Second-order bounds on the double occupancy of N5 in 1,3,5-triazine

1,3,5-Triazine, C₃H₃N₃, is the planar ring N–CH–N–CH–N–CH, numbered 1 to 6 in that order. The ring atoms lie on a circle in the yz plane, with z pointing from its centre to N1 and numbers increasing from +z towards +y, and outside bonds are radial. Its bonds, and their symmetric copies, are N1–C2 = 1.33 and C–H = 1.09 Å. Ĥ is the Coulomb Hamiltonian of 6 π electrons (36 more are frozen) in 6 orbitals: π₁² π₂² π₃² of Hartree–Fock (RHF) in cc-pVDZ, and the 3 virtual π combinations closest to the STO-3G space. Its rounded integrals define a finite-basis problem, not the continuum one. Energies are in Eh, with totals counted from E(RHF) = −278.705 Eh. The Fock levels are π₁ −0.603, π₂ −0.428, π₃ −0.428, π₄ 0.182, π₅ 0.182 and π₆ 0.414. Percentages are uncertified weights of vectors in excitations i → a of the RHF determinant (only the largest are listed).

ψ is the lowest of 95 ¹A₁ states (in C₂v), and A is the double occupancy of N5, n↑n↓ in its atomic π orbital, averaged over its C₂v images. Operators are projected on these states. Atomic orbitals are the valence STO-3G functions, projected on the active orbitals and Löwdin-orthogonalized. Enclose ⟨A⟩ in ψ with a width quadratic in the error of the trial states φ: configuration interaction truncated by excitation rank. A sharp floor under the second level may be used. Bounds are rounded outwards. Widths are taken from the printed bounds; other table entries, intermediate steps and diagnostics use unrounded values.

As exceptions, shares of the width and ratios quoted in the text come from the printed numbers. The bound s on the sine of φ's angle to ψ is rounded up.

On the ¹A₁ states, verified factorizations give A₋ = 0 ≤ A ≤ A₊ = 1. The second ¹A₁ level (26% π₁ → π₅), rounded down, is β = 0.316. A verified Cholesky factorization of Ĥ − β plus a rank-one term proves that only ψ lies below it (this step needs the whole matrix, and is not timed below). Let E and a be the means in φ, r = (Ĥ − E)φ, σ = ‖r‖ and f = (A − a)φ. By Temple and Eckart, the sine of φ's angle to ψ is at most s = σ/√(σ² + (β − E)²).

For x ⊥ φ, subtracting [Ĥ, |x⟩⟨φ| − |φ⟩⟨x|] from A leaves ⟨A⟩ unchanged since ψ is an eigenstate (the hypervirial theorem). In φ, the mean becomes a′ = a − 2⟨r, x⟩ and the spread ρ = ‖f − Kx‖, where K is Ĥ − E projected off φ. Splitting ψ along and across φ then puts ⟨A⟩ between a′ ∓ 2sρ + s²(A∓ − a′ ∓ 2σ‖x‖), and solving Kx ≈ f removes the term linear in s.

CISDTQ has E = −0.0746 and σ = 0.01145, so s = 0.01145/√(0.01145² + 0.3906²) ≈ 0.0294. It has a = 0.242109, ‖f‖ = 0.3072 and ⟨r, f⟩ = 8.47×10⁻⁵. On f, K has mean 0.60964 and root mean square 0.65180, so the best multiple is x = (0.60964/0.65180²) f = 1.43 f, with ρ = 0.3072×√(1 − (0.60964/0.65180)²) ≈ 0.109. With x minimizing ρ among m vectors f, Kf, …:
m | ms | ρ | ‖x‖ | a′ | 2sρ | lower | upper
0 | – | 0.307 | 0 | 0.242109 | 0.0180 | 0.223 | 0.261
1 | 0.9 | 0.109 | 0.441 | 0.241866 | 0.00637 | 0.235 | 0.249
2 | 3 | 0.0407 | 0.563 | 0.241917 | 0.00239 | 0.2393 | 0.2450
4 | 4 | 0.00786 | 0.599 | 0.241892 | 0.000461 | 0.2412 | 0.2431
8 | 6 | 0.000263 | 0.601 | 0.241877 | 1.54×10⁻⁵ | 0.24164 | 0.24256
16 | 9 | 1.36×10⁻⁷ | 0.601 | 0.241877 | 7.98×10⁻⁹ | 0.24165 | 0.24254

At m = 8 the bounds are 0.241877 − 1.54×10⁻⁵ − 0.000859×(0.242 + 0.014) and 0.241877 + 1.54×10⁻⁵ + 0.000859×(0.758 + 0.014). The two terms in ρ are then 3.3% of the width, against 95% at m = 0. The last x is 48% π₂ → π₄, 9.6% π₃ → π₅ and 7.4% π₁ → π₆, and its largest contributions to a′ − a are −0.00014 (π₁² π₂² π₃² → π₄² π₅² π₆²), −4.9×10⁻⁵ (π₁² π₂ π₃² → π₄ π₅² π₆²) and −2.7×10⁻⁵ (π₁² π₂² π₃ → π₄² π₅ π₆²).

Diagonalization gives 0.24188, from which these errors are counted. Each row uses the first m within 15% of its best width (before clipping to A's range), and the last column divides its width by 0.0988, the distance from RHF's 0.3407 to the uncertified true 0.2419 (A₋ or A₊ marks a bound no better than that):
φ | dimension | σ | s | error of a | of the last a′ | width at m = 0 | m used | lower | upper | relative width
RHF | 1 | 0.245 | 0.613 | 0.099 | −0.011 | 1.0 | 4 | A₋ | 0.70 | 7.1
CISD | 31 | 0.0859 | 0.218 | 0.014 | 0.00029 | 0.33 | 8 | 0.225 | 0.284 | 0.60
CISDT | 64 | 0.0755 | 0.192 | 0.0087 | 0.00033 | 0.28 | 8 | 0.229 | 0.274 | 0.46
CISDTQ | 89 | 0.0115 | 0.0294 | 0.00023 | −1.1×10⁻⁶ | 0.038 | 8 | 0.24164 | 0.24256 | 0.0093
CISDTQ5 | 94 | 0.0103 | 0.0264 | 0.00014 | 1.5×10⁻⁶ | 0.034 | 8 | 0.24168 | 0.24243 | 0.0076

From CISD to CISDTQ5, s falls 8.3-fold, the plain width 9.7-fold and the corrected one 79-fold. The RHF value, 0.340742, is first excluded by CISD, and CISDTQ5 proves that correlation in this space lowers ⟨A⟩ by 0.09831 to 0.09907.